Which operators carry a lower bound: 5 electrons in 4 orbitals of HOCH₂···H···OOH with H1 1.21 Å from C and 1.36 Å from O7

The reacting complex HOCH₂···H···OOH, with H1 1.21 Å from C and 1.36 Å from O7, in a straight line. We keep 5 electrons in 4 localized ROHF/6-31G orbitals of the doublet, and freeze the other 30. Filled in the mean field: 1 = s(O7), 2 = σ(H1–C). Half filled: 3 = p(O7). Empty: 4 = σ*(H1–C).

Let a_p and b_p remove an up and a down electron from orbital p, and E_pq = a_p†a_q + b_p†b_q. Then H = Σ h_pq E_pq + ½ Σ (pq|rs) (E_pq E_rs − δ_qr E_ps) is defined by these rounded integrals, with h_pq = h_qp and (pq|rs) = (qp|rs) = (rs|pq). Any others are set to zero. That can drop small repulsion integrals, apart from their mean field, which we add to h. With that and the rounding, this H is only a model of the active space. Energies are in millihartree.
h11 = −3316, h22 = −2132, h33 = −2592, h44 = −1453, h12 = −129, h14 = 116, h23 = −6, h24 = −216, h34 = 4
(11|11) = 838, (11|22) = 299, (11|33) = 754, (11|44) = 374, (22|22) = 666, (22|33) = 274, (22|44) = 618, (33|33) = 777, (33|44) = 340, (44|44) = 641
(12|12) = 4, (13|13) = 144, (14|14) = 24, (24|24) = 154, (34|34) = 6
(11|12) = 16, (11|14) = −85, (11|23) = 3, (11|24) = 77, (11|34) = −2, (22|12) = −15, (22|14) = 25, (22|23) = −2, (22|24) = −4, (33|12) = 13, (33|14) = −73, (33|23) = 3, (33|24) = 67, (33|34) = −2, (44|12) = −6, (44|14) = 13, (44|24) = 45
(12|24) = 18, (13|23) = 2, (13|34) = −20, (14|24) = −8

E₀ is the lowest energy of this finite-basis H for N↑ = 3 up and N↓ = 2 down electrons. Write u_p = a_p†a_p and d_p = b_p†b_p for the occupations. ⟨H⟩ is linear in the moments, the expectation values of normal-ordered products, which make up the reduced density matrices (RDMs). As H is real, we can take the state to be real, so that a product and its adjoint have the same moment. Minimizing ⟨H⟩ over all values of the moments that meet a chosen set of necessary conditions is a semidefinite program, and gives a lower bound (the variational 2-RDM method, or bootstrap).

The N-representability conditions that we impose are:
- Sum rules: ⟨(N↑ − 3)X⟩ = ⟨(N↓ − 2)X⟩ = 0, where X is 1, a_p†a_q or b_p†b_q.
- Box bounds: a product of occupations has a moment between 0 and 1, and any other moment is within ±0.5.
- ⟨A†A⟩ ≥ 0 for each single operator A that is a product of one or two creators or annihilators.
- The square O†O has ⟨O†O⟩ ≥ 0 for every real combination O of the operators in a chosen basis, so that their moment matrix ⟨A†B⟩ is positive semidefinite. It has a block for each way of changing N↑ and N↓: a†a (with b†b and 1), a†b, b†a, aa, ba, bb, a†a†, a†b†, b†b†, a, b, a† and b†. Complete blocks give the P (pair), Q (hole pair) and G (particle–hole) conditions.

This H is small enough to diagonalize, so we do that first. To make a trial state, we take the main kets of the exact lowest state, and optimize and round their amplitudes. This trial state, which we don't normalize, gives an upper bound. In its kets, pq creates the singlet pair a_p†b_q† + a_q†b_p†, pp creates a_p†b_p†, and a lone p creates a_p†.
ψ = 200|11 22 3⟩ − 18|11 44 3⟩ − 2|12 44 3⟩ + 2|13 22 4⟩ − |22 44 3⟩
Its energy is U ≈ −8898.347, and its correlation energy, counted from its first ket, is 14.3. The orbitals hold 2.00, 1.98, 1.00 and 0.02 electrons. By the gap we mean U minus the lower bound, and by a gain or loss a rise or fall of the lower bound. We also use E₀ to judge our progress and decide when to stop.

We start with all 137 operators in the basis. The bound is then −8898.512, and the gap is 0.165. Adding the T1 and T2 conditions as well, ⟨O†O + OO†⟩ ≥ 0 for every cubic O, would leave 0.165. The question is which of our operators the bound needs, if we let the gap grow to a limit of about 2.1. Choices are made before rounding, and ties or very near ties are broken arbitrarily. Gains, losses and computed bounds follow from the rounded gaps, so a very small gain or loss shows as zero. Moments, matrix entries, weights and other diagnostics are each rounded from unrounded values, so they can disagree in the last digits, or show as zero when small. Numbers are computed in floating point unless they are called proved. Proved bounds are rounded outwards, and the windows between them come from the printed numbers, as do percentages. By the minimizer we mean the optimal moments, taken near their analytic centre if they aren't unique.

Leaving aside the smallest blocks:
block | operators | gap without it | gap with no other block
a†a | 33 | 0.177 | 1.388
a†b | 16 | 0.220 | 294.7
b†a | 16 | 0.165 | 727
aa | 6 | 0.165 | 1768
ba | 16 | 0.165 | 598
bb | 6 | 0.165 | 1737
a†a† | 6 | 0.165 | 1832
a†b† | 16 | 0.322 | 179.0
b†b† | 6 | 0.165 | 1737

The dual solution is a certificate: it writes ⟨H⟩ as the bound plus nonnegative terms, such as weighted squares. A term's slack is its value in ψ, so the slacks add up to the gap and show where the bound, or ψ, falls short. In a tight certificate, an operator's square can therefore have a large weight only if the operator nearly annihilates ψ. A certificate's split into squares isn't unique, so squares that we quote in different places can come from different splits.

These are some of the certificate's main squares:
weight | operator | slack
1478 | a3†b1† + 0.09 a1†b3† − 0.04 a3†b4† + 0.03 a1†b4† + … | 0.006
1165 | a2†b4 − 0.25 a2†b2 + 0.15 a1†b1 − 0.09 a4†b2 + … | 0.003
509 | a2†b2† − 0.68 a2†b4† + 0.16 a1†b4† − 0.15 a1†b2† + … | 0.006
352 | b1†b4 + 0.74 a1†a4 + 0.61 a1†a2 + 0.31 d4 + … | 0.045
214 | u2 + 0.86 d1 + 0.67 d4 − 1.12 + … | 0.016
Since a3†b1† puts an electron into the nearly full s(O7), it nearly annihilates ψ, and its square averages to only 0.0001 there.
To see why a2†b4 and a4†b2 go together, note that a2†b4|11 44 3⟩ = −a4†b2|11 22 3⟩. These kets have amplitudes −18 and 200 in ψ, so they cancel in a2†b4 − 0.09 a4†b2. Its square averages to 0.00010 in ψ, against 0.0081 for a2†b4 alone.
Since a2†b2† puts an electron into the nearly full σ(H1–C), it nearly annihilates ψ, and its square averages to only 0.0080 there.

We first remove the whole of blocks b†a, aa, ba, bb, a†a†, b†b†, a, b, a† and b†, which leaves a gap of 0.165. We then try removing each operator in turn, and drop u1, a1†a2, a1†a3, a3†a1, a3†a2, a3†a4, a4†a1, a4†a3, b2†b3, b2†b4, b3†b1, b3†b2, d3, b3†b4, b4†b3, a1†b1, a1†b3, a2†b3, a3†b1, a3†b2 and a4†b2†, which add little. That leaves a gap of 0.172. From here we remove one operator at a time. Removing an operator is like adding an infinite ε to its diagonal entry in the moment matrix. As ε grows, the bound falls at the rate Z, the operator's diagonal entry in the certificate's Gram matrix. But Z shrinks as other operators take over, at first over the range r = −Z/(dZ/dε). So Zr is a rough guide to the loss. It is usually too low, and far too low if the others can't take over fully. One extra solve gives Z and r for every operator, from the interior-point solver's Hessian on the central path at a barrier weight of gap/200. The first time, we try every removal by solving again. After that we try the four with the least Zr, five at random, and those that lost least when last tried. We take the one that loses least, and the tables show it with a random sample of the others that we tried.

With 44 operators left, the gap is 0.172. We try 44 removals, and show 6.
operator | Z | r | Zr | loss
a1†a4 | 246 | 0.000021 | 0.005 | 7.21
a2†a1 | 0.58 | 0.0022 | 0.001 | 0.005
d2 | 176 | 0.00022 | 0.039 | 45.5
a2†b1† | 171 | 0.000023 | 0.004 | 2.033
a3†b4† | 56 | 0.000058 | 0.003 | 0.038
a4†b3† | 0.28 | 2.7 | 0.76 | 0.369
We remove a2†a1, which moves an electron from s(O7) to σ(H1–C).

Next we remove b4†b1, which leaves a gap of 0.180.

With 42 operators left, the gap is 0.180. We try 11 removals, and show 6.
operator | Z | r | Zr | loss
a4†a2 | 0.0058 | 0.40 | 0.002 | 0.005
b2†b1 | 3.7 | 0.0056 | 0.021 | 0.327
a3†b4 | 267 | 0.000007 | 0.002 | 0.027
a1†b4† | 232 | 0.000015 | 0.003 | 20.02
a3†b2† | 47 | 0.000038 | 0.002 | 2.025
a4†b4† | 4.0 | 0.0025 | 0.010 | 0.188
We remove a4†a2, which moves an electron from σ(H1–C) to σ*(H1–C).

Next we remove the constant, which leaves a gap of 0.189.

With 40 operators left, the gap is 0.189. We try 11 removals, and show 8.
operator | Z | r | Zr | loss
b1†b3 | 5.6 | 0.00032 | 0.002 | 4.99
a2†b1 | 6.9 | 0.0015 | 0.010 | 0.004
a3†b3 | 52 | 0.000031 | 0.002 | 0.106
a3†b4 | 277 | 0.000007 | 0.002 | 0.026
a4†b4 | 610 | 0.00031 | 0.19 | 164.1
a3†b2† | 49 | 0.000032 | 0.002 | 2.071
a3†b4† | 57 | 0.000051 | 0.003 | 0.088
a4†b4† | 3.5 | 0.0024 | 0.008 | 0.198
We remove a2†b1, which moves an electron from s(O7) to σ(H1–C) and flips its spin. That makes a2†b2† matter more: its loss rises from 3.12 to 7.14.

With 39 operators left, the gap is 0.193. We try 11 removals, and show 6.
operator | Z | r | Zr | loss
d1 | 58 | 0.00018 | 0.010 | 0.023
b1†b3 | 5.5 | 0.00033 | 0.002 | 5.00
a2†b4 | 1147 | 0.00011 | 0.13 | 3.95
a3†b4 | 349 | 0.000006 | 0.002 | 0.030
a1†b2† | 164 | 0.000030 | 0.005 | 8.02
a1†b4† | 393 | 0.000044 | 0.017 | 20.09
We remove d1, which counts the down electrons in s(O7).
The new minimizer has ⟨u3a2†a4⟩ = 0.005 (0.000 in ψ; coefficient 134 in ⟨H⟩, counting every term with this moment). For A = a2†a4, B = u3, C = d1 and D = b4†b2,
⟨A†A⟩ = ⟨u4⟩ − ⟨u2u4⟩ = 0.008163
⟨A†B⟩ = ⟨u3a2†a4⟩ = 0.005450, ⟨B†B⟩ = ⟨u3⟩ = 0.99983
⟨A†C⟩ = ⟨d1a2†a4⟩ = 0.005236, ⟨B†C⟩ = ⟨u3d1⟩ = 0.999659, ⟨C†C⟩ = ⟨d1⟩ = 0.99967
⟨A†D⟩ = ⟨a2†b2†b4a4⟩ = −0.08937, ⟨B†D⟩ = ⟨u3b2†b4⟩ = 0.00181, ⟨C†D⟩ = ⟨d1b2†b4⟩ = 0.00190, ⟨D†D⟩ = ⟨d2⟩ − ⟨d2d4⟩ = 0.9917
So O = A − 0.68B + 0.679C + 0.09D has ⟨O†O⟩ = −0.00010, against 0.00016 in ψ.

With 38 operators left, the gap is 0.216. We try 14 removals, and show 6.
operator | Z | r | Zr | loss
b1†b3 | 5.2 | 0.00038 | 0.002 | 4.99
a1†b4 | 1145 | 0.000083 | 0.10 | 0.152
a2†b4 | 1179 | 0.00013 | 0.15 | 3.96
a3†b4 | 347 | 0.000006 | 0.002 | 0.030
a4†b2 | 10 | 0.018 | 0.18 | 4.91
a3†b4† | 123 | 0.00022 | 0.027 | 0.624
We remove a3†b4, which moves an electron from σ*(H1–C) to p(O7) and flips its spin.
The new minimizer has ⟨a3†b3†b4a4⟩ = −0.006 (0.000 in ψ; coefficient 12 in ⟨H⟩). For A = a3†b4 and B = a4†b3,
⟨A†A⟩ = ⟨d4⟩ − ⟨u3d4⟩ = 0
⟨A†B⟩ = −⟨a3†b3†b4a4⟩ = 0.0055, ⟨B†B⟩ = ⟨d3⟩ − ⟨u4d3⟩ = 0.000
So O = A − B has ⟨O†O⟩ = −0.011, against 0 in ψ.

With 37 operators left, the gap is 0.246. We try 14 removals, and show 8.
operator | Z | r | Zr | loss
b1†b3 | 5.4 | 0.00038 | 0.002 | 4.99
b2†b1 | 3.6 | 0.0071 | 0.026 | 0.500
a1†b4 | 1144 | 0.000077 | 0.088 | 0.141
a2†b4 | 1179 | 0.00015 | 0.18 | 3.96
a4†b1 | 0.31 | 0.83 | 0.26 | 0.372
a4†b2 | 10 | 0.022 | 0.22 | 4.93
a4†b3† | 0.28 | 1.8 | 0.50 | 0.430
a4†b4† | 2.9 | 0.0067 | 0.019 | 6.20
We remove a1†b4, which moves an electron from σ*(H1–C) to s(O7) and flips its spin.
The new minimizer has ⟨a1†b1†b4a4⟩ = −0.012 (−0.005 in ψ; coefficient 48 in ⟨H⟩). For A = a1†b4, B = a2†b4, C = a4†b2 and D = a4†b1,
⟨A†A⟩ = ⟨d4⟩ − ⟨u1d4⟩ = 0.00006
⟨A†B⟩ = −⟨d4a1†a2⟩ = −0.00079, ⟨B†B⟩ = ⟨d4⟩ − ⟨u2d4⟩ = 0.00814
⟨A†C⟩ = −⟨a1†b2†b4a4⟩ = −0.0104, ⟨B†C⟩ = −⟨a2†b2†b4a4⟩ = 0.0893, ⟨C†C⟩ = ⟨d2⟩ − ⟨u4d2⟩ = 0.991
⟨A†D⟩ = −⟨a1†b1†b4a4⟩ = 0.012, ⟨B†D⟩ = −⟨a2†b1†b4a4⟩ = −0.009, ⟨C†D⟩ = ⟨b1†b2⟩ − ⟨u4b1†b2⟩ = 0.00, ⟨D†D⟩ = ⟨d1⟩ − ⟨u4d1⟩ = 0.99
So O = A − 0.7B + 0.07C − 0.02D has ⟨O†O⟩ = −0.00053, against 0.000072 in ψ.

With 36 operators left, the gap is 0.387. We try 13 removals, and show 7.
operator | Z | r | Zr | loss
u3 | 97 | 0.00047 | 0.046 | 52.7
b2†b1 | 4.0 | 0.0078 | 0.031 | 0.499
b4†b2 | 0.86 | 0.025 | 0.022 | 0.145
a4†b1 | 0.21 | 0.49 | 0.10 | 0.248
a3†b2† | 152 | 0.000051 | 0.008 | 2.62
a3†b4† | 14 | 0.00044 | 0.006 | 20.71
a4†b3† | 0.33 | 1.3 | 0.43 | 0.576
We remove b4†b2, which moves an electron from σ(H1–C) to σ*(H1–C).
The new minimizer has ⟨a2†b1†b2a4⟩ = −0.006 (0.000 in ψ; coefficient 36 in ⟨H⟩). For A = a2†a4, B = b2†b1 and C = b4†b2,
⟨A†A⟩ = ⟨u4⟩ − ⟨u2u4⟩ = 0.0084
⟨A†B⟩ = ⟨a2†b1†b2a4⟩ = −0.0064, ⟨B†B⟩ = ⟨d1⟩ − ⟨d1d2⟩ = 0.008
⟨A†C⟩ = ⟨a2†b2†b4a4⟩ = −0.090, ⟨B†C⟩ = 0, ⟨C†C⟩ = ⟨d2⟩ − ⟨d2d4⟩ = 0.99
So O = A + 0.5B + 0.1C has ⟨O†O⟩ = −0.0041, against 0.0022 in ψ.

With 35 operators left, the gap is 0.532. We try 10 removals, and show 6.
operator | Z | r | Zr | loss
a1†a4 | 109 | 0.00089 | 0.10 | 71.4
a2†a3 | 0.88 | 0.016 | 0.014 | 5.00
b1†b3 | 5.7 | 0.00061 | 0.003 | 4.99
a3†b3 | 54 | 0.000065 | 0.004 | 2.127
a4†b1 | 0.18 | 0.81 | 0.15 | 0.228
a4†b1† | 248 | 0.00023 | 0.057 | 25.55
We remove a4†b1, which moves an electron from s(O7) to σ*(H1–C) and flips its spin.
The new minimizer has ⟨a2†b1†b4a4⟩ = 0.018 (0.010 in ψ; coefficient −16 in ⟨H⟩) and ⟨a2†b2†b4a4⟩ = −0.0907 (−0.0892 in ψ; coefficient 308 in ⟨H⟩). For A = a2†b4, B = a4†b2 and C = a4†b1,
⟨A†A⟩ = ⟨d4⟩ − ⟨u2d4⟩ = 0.00830
⟨A†B⟩ = −⟨a2†b2†b4a4⟩ = 0.0907, ⟨B†B⟩ = ⟨d2⟩ − ⟨u4d2⟩ = 0.991
⟨A†C⟩ = −⟨a2†b1†b4a4⟩ = −0.018, ⟨B†C⟩ = ⟨b1†b2⟩ − ⟨u4b1†b2⟩ = 0.00, ⟨C†C⟩ = ⟨d1⟩ − ⟨u4d1⟩ = 0.99
So O = A − 0.09B + 0.02C has ⟨O†O⟩ = −0.00032, against 0.00010 in ψ.

Every removal that we try now would take the gap past our limit, so we stop. A check of all the removals shows that the cheapest, of a3†b3, would raise it to 2.896. We end with these 34 operators, for which the bound is −8899.107 and the gap is 0.760:
Block a†a: a1†a4, u2, a2†a3, a2†a4, u3, u4, b1†b2, b1†b3, b1†b4, b2†b1, d2, d4
Block a†b: a1†b2, a2†b2, a2†b4, a3†b3, a4†b2, a4†b3, a4†b4
Block a†b†: all but a4†b2†

Losses don't add. Two operators that can stand in for each other lose more together than the sum, and two that need each other lose less. We try a random 40 of the 415 pairs that share an orbital or a block. These are the three that lose most relative to the sum, the two that lose least, and two more at random:
A | B | without A | without B | without both
a1†a4 | a1†b2 | 71.2 | 8.04 | 119.0
a2†a3 | d4 | 4.99 | 10.36 | 15.36
a2†a4 | b1†b2 | 46.5 | 42.4 | 84.0
a2†a4 | d2 | 46.5 | 99.2 | 135.8
d4 | a4†b1† | 10.36 | 25.74 | 52.5
a1†b4† | a2†b2† | 51.3 | 7.99 | 98.3
a2†b4† | a4†b1† | 20.27 | 25.74 | 46.0

The sum-of-squares certificate for the conditions that we chose, rounded to rational numbers and verified in exact arithmetic, proves E₀ ≥ −8899.107. These are some of its main squares:
weight | operator | slack
1442 | a3†b1† + 0.1 a1†b3† + … | 0.01
1371 | a1†b3† + 0.08 a2†b3† + … | 0.07
881 | a2†b4 − 0.27 a2†b2 − 0.09 a4†b2 + … | 0.10
801 | a2†b2† − 0.36 a2†b4† + 0.09 a4†b4† + 0.06 a4†b1† + … | 0.0001
352 | d2 − 0.73 u2 + 0.45 d4 + 0.3 b1†b2 + … | 0.15
124 | d4 + 0.95 b1†b4 − 0.75 u3 + 0.74 u2 + … | 0.08
Note that a2†b2†|11 44 3⟩ = a4†b4†|11 22 3⟩. These kets have amplitudes −18 and 200 in ψ, so they cancel in a2†b2† + 0.09 a4†b4†. Its square averages to 0 in ψ, against 0.0080 for a2†b2† alone.

With the trial state, we have proved −8899.107 ≤ E₀ ≤ −8898.346, a window of 0.761, or 5.3% of ψ's correlation energy. Our earlier diagonalization gave E₀ ≈ −8898.512, so the lower bound is off by 0.595 and the upper by 0.166.